Stark shift of singlet GeI₂ at 30 kV/cm

Treat singlet GeI₂ as a rigid rotor with principal axes a, b and c, ignoring nuclear spin. Its calculated dipole (B3LYP/def2-TZVPPD) is 1.57 D along the b axis. With no angular momentum about the field, a state is a function of the field's direction n = (x, y, z) in the frame (a, b, c). In GHz, with its rounded rotational constants, a coupling of 0.5034 per D·kV/cm and L = −i n×∇ on the unit sphere,

H = 3.45 L_x² + 0.482 L_y² + 0.423 L_z² − 23.7y.

Bound its lowest eigenvalue E, and how well 30 kV/cm orients the dipole. All claims are about this model, not about experiment.

Bounds, including derived ones and any figure marked "at least", are rounded outwards (lower ones down, upper ones up). Gaps and percentages come from the printed bounds.

The field term alone gives E ≥ −23.7. To use the kinetic energy, take Barta's bound E ≥ min Hψ/ψ with ψ = exp(k·n). The linear part of this local energy is (3.873k_y − 23.7)y, when k_x = k_z = 0, and the rest is −3.45(n×k)_x² − 0.482(n×k)_y² − 0.423(n×k)_z². Cancelling the linear part, with k ≈ (0, 6.12, 0), proves E ≥ −130, worse than before. The better choice k = (0, 1.7, 0) has

Hψ/ψ ≈ −17.116y − 1.222x² − 9.971z².

Add 9.98(x² + y² + z² − 1), which is zero, and complete the squares:

8.758x² + 9.98(y − 0.8575)² + 0.0095z² − 17.319.

Done in exact fractions, this gives E ≥ −17.32.

From above, k = (0, 2.5, 0) has |⟨n⟩| = coth 2|k| − 1/(2|k|) = 0.800091, with |k| = 2.50000, and energy (0.800091/2.50000)(1.9365·2.5² − 23.7·2.5). Hence E ≤ −15.08.

For a convergent ladder, keep the spherical harmonics up to J, and within the rest replace the field term by its minimum, −23.7. That lowers H and leaves only shell J + 1 coupled; higher shells lie above 0.423(J + 2)(J + 3) − 23.7. At J = 0 the coupled levels solve E = −23.7²/[3(−19.83 − E)], the rest of shell 1 lies at −22.79 and −19.77, and the bound is the least of all these.

J | lower | Ritz (upper) | gap/|E| | time
0 | −27 | 0 | 173% | 5 ms
1 | −25 | −11 | 89% | 5 ms
2 | −21.4 | −14.7 | 43% | 5 ms
3 | −18.4 | −15.4 | 19% | 6 ms
4 | −15.82 | −15.61 | 1.3% | 7 ms
5 | −15.658 | −15.646 | 0.077% | 10 ms
6 | −15.65049 | −15.64982 | 0.0043% | 10 ms
7 | −15.650139 | −15.650106 | 0.00021% | 10 ms
8 | −15.650125 | −15.650123 | 1.3×10⁻⁵% | 20 ms

So the exponentials miss E by 11% from below and 3.6% from above, and the ladder passes them at J = 4 and J = 3. Second-order perturbation theory, −(23.7²/3.873)/3 = −48.3, is too low by at least 32. Harmonic libration about the field, with quanta 4.478 and 12.79, gives half their sum less 23.7, or −15.07, too high by at least 0.58.

E is concave in the field, and its slope against the relative field is −23.7⟨cos⟩, for the angle between dipole and field. At 29.7 and 30.3 kV/cm it is at least −15.4566 and −15.84387, against at most −15.65012 midway. So (−15.4566 + 15.65012)/0.01 ≤ 23.7⟨cos⟩ ≤ (−15.65012 + 15.84387)/0.01, and for singlet GeI₂ ⟨cos⟩ lies in [0.81654, 0.81752]. The next eigenvalue of this H, 0.905 above E without a field, lies in [−11.47805, −11.47801] by the last row's matrices, which is 4.17207 to 4.17212 above it.

Gaps and ratios use the printed bounds unless stated. Intermediate decimals and uncertified values are each rounded from full precision. The comparisons with E use the table's best bounds, which are tighter than the worked exponentials'.